Two-electron density-matrix bounds for IF at 3.9 Å, (10e, 11o)

The bond is stretched from 1.94 to 3.9 Å. H is the Coulomb Hamiltonian of 10 electrons in the 11 natural orbitals of a ¹A₁ CASSCF/def2-SVP (core potential on I) solution, with 12 inner orbitals (7 a₁, 1 a₂, 2 b₁, 2 b₂) kept full. This finite model is defined by its integrals in double precision, and its lower bounds say nothing about the continuum.

Orbitals (C2v labels; main atomic weights; outer means beyond the valence shells):
1 (b₁), 2 (b₂): I 5pπ
3 (b₁), 4 (b₂): F 2pπ
5 (a₁): σ; F 2p 50%, I 5p 50%
6 (a₁): σ*; I 5p 50%, F 2p 50%
7 (b₁), 8 (b₂): outer F pπ
9 (a₁): outer F pσ
10 (a₁), 11 (a₂): outer F dδ

The determinant Φ with occupations |22222000000⟩ lies at −395.6808 hartree. E is H's lowest singlet eigenvalue, in millihartree (mEh) from there, and −E will be called the correlation energy. How closely does each positivity condition bound E, and what does it forbid?

Energy bounds are rounded outwards (lower ones down, upper ones up). The gaps and percentages that follow come from the printed numbers, and are rounded down where marked ≥.

⟨H⟩ is linear in the one- and two-electron density matrices (the moments), so its minimum under conditions that every state obeys is a lower bound, here certified in interval arithmetic. The minimizing moments are called the optimum. With annihilators a, occupations n = a†a and their total N, ⟨B†B⟩ ≥ 0 for any linear combination B of monomials aa (D), a†a† (Q) or a†a (G). For aaa (T1) or a†aa (T2), the three-electron terms cancel in ⟨B†B + BB†⟩ ≥ 0. The moments are spin-invariant, and obey the sum rules ⟨X(N − 10)⟩ = ⟨XS_z⟩ = 0 for X = 1 or a†a. So the 10 electrons form 15 singlet and 30 triplet pairs, and the 12 holes 21 and 45. The 1,039 distinct moments fill blocks of these sizes.
operators | A₁ | A₂ | B₁ | B₂
D, Q, spin 0 | 23 | 13 | 15 | 15
D, Q, spin 1 | 12 | 13 | 15 | 15
G, spin 0 | 35 | 26 | 30 | 30
G, spin 1 | 35 | 26 | 30 | 30
T1, spin 1/2 | 114 | 106 | 110 | 110
T1, spin 3/2 | 37 | 48 | 40 | 40
T2, spin 1/2 | 346 | 319 | 333 | 333
T2, spin 3/2 | 151 | 154 | 150 | 150

H couples Φ by V = 264 mEh to a function with occupations |22220200000⟩ that lies Δ = 38 above it, so those two alone reach about Δ/2 − √(V² + Δ²/4) = −246. Full CI (15,436 ¹A₁ functions) gives a state Ψ with the leading weights |22222000000⟩ 0.536, |22220200000⟩ 0.445, |22112011000⟩ 0.0022, |22110211000⟩ 0.0019, |22022020000⟩ 0.0013, |22202002000⟩ 0.0013 and occupations 1.999, 1.999, 1.985, 1.985, 1.092, 0.907, 0.011, 0.011, 0.005, 0.002, 0.002. With such a weight, Φ may lie well above the Hartree–Fock determinant, which would make relative gaps look smaller. Another singlet lies at most about 0.89 mEh higher, so an optimum may resemble a mixture of states more than Ψ. Ψ proves E ≤ −315.934 and is numerically exact, so a lower bound's gap to that is its own slack. Among cheaper upper bounds, CISD (141 functions) gives −284, CISDT (889 functions) gives −292 and CISDTQ (3,467 functions) gives −315.54.

In the ladder, Pauli caps each spin orbital at one electron. An eigenvalue is the least value of a condition's mean square over B with coefficients of norm 1, and the last column has those below −10⁻⁵ of the next two conditions, at each optimum.
conditions | E ≥ | gap | gap over −E | seconds | eigenvalues
D | −11044 | 10728.066 | 3396% | 0.4 | Q −1.5, G −10
D+Pauli | −11012 | 10696.066 | 3386% | 0.4 | Q −1.0, G −7.1
DQ | −1051 | 735.066 | 233% | 0.4 | G −0.75, T1 −0.20
DG | −441.8 | 125.866 | 40% | 0.7 | Q −0.26, T1 −0.26
DQG | −329.77 | 13.836 | 4.4% | 0.9 | T1 −0.0041, T2 −0.0050
DQG+T1 | −327.33 | 11.396 | 3.6% | 2.3 | T2 −0.0031
DQG+T2 | −319.83 | 3.896 | 1.2% | 20 | T1 −0.0040
DQG+T1+T2 | −316.784 | 0.850 | 0.27% | 24 | –

D alone lets orbital 1 [I 5pπ] hold 2.50 electrons, and Pauli closes 0.3% of the D gap.

The D+Pauli optimum violates Q, for example on orbital 1 [I 5pπ]. For B = a†₁↑a†₁↓, B†B = (1−n₁↑)(1−n₁↓) = 1 − n₁↑ − n₁↓ + n₁↑n₁↓ has the rounded mean 0.000 in Ψ, but −1.000 in that optimum. In all, Q closes 93% of the D+Pauli gap. Imposing this inequality alone gives E ≥ −10982, or 0.3% of the gain from Q.

The DQ optimum violates G, for example on orbitals 2 [I 5pπ], 3 [F 2pπ] and 7 [outer F pπ]. Take B₁ = a†₂↑a₃↓ and B₂ = a†₂↑a₇↓.
rounded mean of | Ψ | DQ
B₁†B₁ = (1−n₂↑)n₃↓ = n₃↓ − n₂↑n₃↓ | 0.000 | 0.088
B₂†B₂ = (1−n₂↑)n₇↓ = n₇↓ − n₂↑n₇↓ | 0.000 | −0.010
B₁†B₂ = (1 − n₂↑)a†₃↓a₇↓ | 0.000 | 0.092
The last column's −0.010 for B₂ is already impossible, and the cross term makes it worse. For B = B₁ − B₂, ⟨B†B⟩ = 0.088 − 0.010 − 2×0.092 = −0.106, against 0.000 in Ψ. In all, G closes 98% of the DQ gap. Imposing this 2×2 block alone gains next to nothing. All of G on these 3 orbitals gains next to nothing.

The DG optimum violates Q, for example on orbital 2 [I 5pπ]. For B = a†₂↑a†₂↓, B†B = (1−n₂↑)(1−n₂↓) = 1 − n₂↑ − n₂↓ + n₂↑n₂↓ has the rounded mean 0.000 in Ψ, but −0.115 in that optimum. In all, Q closes 89% of the DG gap. Imposing this inequality alone gives E ≥ −434.6, or 6.4% of the gain from Q.

The DQG optimum violates T1, for example on orbitals 1 [I 5pπ], 3 [F 2pπ] and 7 [outer F pπ]. For B = a₇↑a₃↑a₁↑ (braces are anticommutators), {B†, B} = n₁↑n₃↑n₇↑ + (1−n₁↑)(1−n₃↑)(1−n₇↑) = 1 − n₁↑ − n₃↑ − n₇↑ + n₁↑n₃↑ + n₁↑n₇↑ + n₃↑n₇↑ has the rounded mean 0.000 in Ψ, but −0.004 in that optimum. In all, T1 closes 18% of the DQG gap. Imposing this inequality alone gains next to nothing. All of T1 on these 3 orbitals gains next to nothing.

The DQG optimum violates T2, for example on orbitals 1 [I 5pπ], 3 [F 2pπ], 5 [σ], 6 [σ*] and 7 [outer F pπ]. Take B₁ = a†₁↓a₇↑a₆↑, B₂ = a†₁↓a₇↑a₅↑, B₃ = a†₅↓a₇↑a₃↑ and B₄ = a†₆↓a₇↑a₃↑.
rounded mean of | Ψ | DQG
{B₁†, B₁} = (1−n₁↓)n₆↑n₇↑ + n₁↓(1−n₆↑)(1−n₇↑) = n₁↓ − n₁↓n₆↑ − n₁↓n₇↑ + n₆↑n₇↑ | 0.5431 | 0.4313
{B₂†, B₂} = (1−n₁↓)n₅↑n₇↑ + n₁↓(1−n₅↑)(1−n₇↑) | 0.4513 | 0.3667
{B₃†, B₃} = n₃↑(1−n₅↓)n₇↑ + (1−n₃↑)n₅↓(1−n₇↑) | 0.0012 | 0.0457
{B₄†, B₄} = n₃↑(1−n₆↓)n₇↑ + (1−n₃↑)n₆↓(1−n₇↑) | 0.0011 | 0.0440
{B₁†, B₂} = [(1−n₁↓)n₇↑ − n₁↓(1−n₇↑)]a†₆↑a₅↑ = −(n₁↓ − n₇↑)a†₆↑a₅↑ | 0.0003 | 0.0822
{B₁†, B₃} = −[n₇↑ + (1−n₇↑)]a†₅↓a†₆↑a₃↑a₁↓ = −a†₅↓a†₆↑a₃↑a₁↓ | 0.0003 | 0.0008
{B₁†, B₄} = [n₇↑ + (1−n₇↑)]a†₆↑a†₆↓a₃↑a₁↓ = a†₆↑a†₆↓a₃↑a₁↓ | 0.0140 | 0.0516
{B₂†, B₃} = [n₇↑ + (1−n₇↑)]a†₅↑a†₅↓a₃↑a₁↓ = a†₅↑a†₅↓a₃↑a₁↓ | −0.0128 | −0.0475
{B₂†, B₄} = [n₇↑ + (1−n₇↑)]a†₅↑a†₆↓a₃↑a₁↓ = a†₅↑a†₆↓a₃↑a₁↓ | 0.0003 | 0.0008
{B₃†, B₄} = −[n₃↑n₇↑ − (1−n₃↑)(1−n₇↑)]a†₆↓a₅↓ = (1 − n₃↑ − n₇↑)a†₆↓a₅↓ | 0.0000 | −0.0409
For B = B₁ − B₂ − 5B₃ − 5B₄, the last column gives ⟨B†B + BB†⟩ = 0.4313 + 0.3667 + 25×0.0457 + 25×0.0440 − 2×0.0822 − 10×0.0008 − 10×0.0516 − 10×0.0475 + 10×0.0008 − 50×0.0409 = −0.1599, against 0.7833 in Ψ. In all, T2 closes 72% of the DQG gap. Imposing this 4×4 block alone gains next to nothing. All of T2 on these 5 orbitals gives E ≥ −329.72, or 0.5% of the gain from T2.

The DQG+T1 optimum violates T2, for example on orbitals 5 [σ], 6 [σ*] and 9 [outer F pσ]. Take B₁ = a†₉↓a₉↑a₅↑ and B₂ = a†₉↓a₉↑a₆↑.
rounded mean of | Ψ | DQG+T1
{B₁†, B₁} = n₅↑n₉↑(1−n₉↓) + (1−n₅↑)(1−n₉↑)n₉↓ = n₉↓ + n₅↑n₉↑ − n₅↑n₉↓ − n₉↑n₉↓ | 0.0011 | 0.0002
{B₂†, B₂} = n₆↑n₉↑(1−n₉↓) + (1−n₆↑)(1−n₉↑)n₉↓ | 0.0012 | 0.0002
{B₁†, B₂} = [n₉↑(1−n₉↓) − (1−n₉↑)n₉↓]a†₅↑a₆↑ = (n₉↑ − n₉↓)a†₅↑a₆↑ | −0.0011 | 0.0016
In the last column the cross term's size exceeds the Cauchy–Schwarz limit √(0.0002×0.0002) = 0.0002. For B = B₁ − B₂, ⟨B†B + BB†⟩ = 0.0002 + 0.0002 − 2×0.0016 = −0.0028, against 0.0045 in Ψ. In all, T2 closes 93% of the DQG+T1 gap. Imposing this 2×2 block alone gives E ≥ −327.01, or 3.0% of the gain from T2. All of T2 on these 3 orbitals gives E ≥ −326.99, or 3.2% of that gain.

The optima's moments, here and above, are uncertified. In this selection, n with no arrow counts both spins, and S is an orbital's spin.
rounded mean of | Ψ | DQG+T1+T2 | DQG+T1 | DQG | DQ
n₁, n₂ | 1.999 | 1.985 | 1.983 | 1.966 | 1.672
n₃, n₄ | 1.985 | 1.965 | 1.795 | 1.817 | 1.563
n₅ | 1.092 | 1.123 | 1.267 | 1.263 | 1.697
n₆ | 0.907 | 0.946 | 1.141 | 1.131 | 1.477
n₇, n₈ | 0.011 | 0.012 | 0.012 | 0.013 | 0.133
n₉ | 0.005 | 0.005 | 0.009 | 0.010 | 0.072
n₁₀, n₁₁ | 0.002 | 0.002 | 0.002 | 0.002 | 0.009
a†₆↑a†₆↓a₅↓a₅↑ | −0.494 | −0.465 | −0.298 | −0.305 | −0.019
a†₇↑a†₇↓a₃↓a₃↑ | −0.048 | −0.048 | −0.050 | −0.054 | −0.162
a†₁₀↑a†₁₀↓a₃↓a₃↑ | −0.017 | −0.017 | −0.020 | −0.020 | −0.064
S₃·S₇ | −0.004 | −0.004 | −0.004 | −0.004 | −0.007

So −316.784 ≤ E ≤ −315.934. CISD provably holds at least 284/329.77 ≥ 86.1% of the correlation energy by DQG, and 284/316.784 ≥ 89.6% by DQG+T1+T2.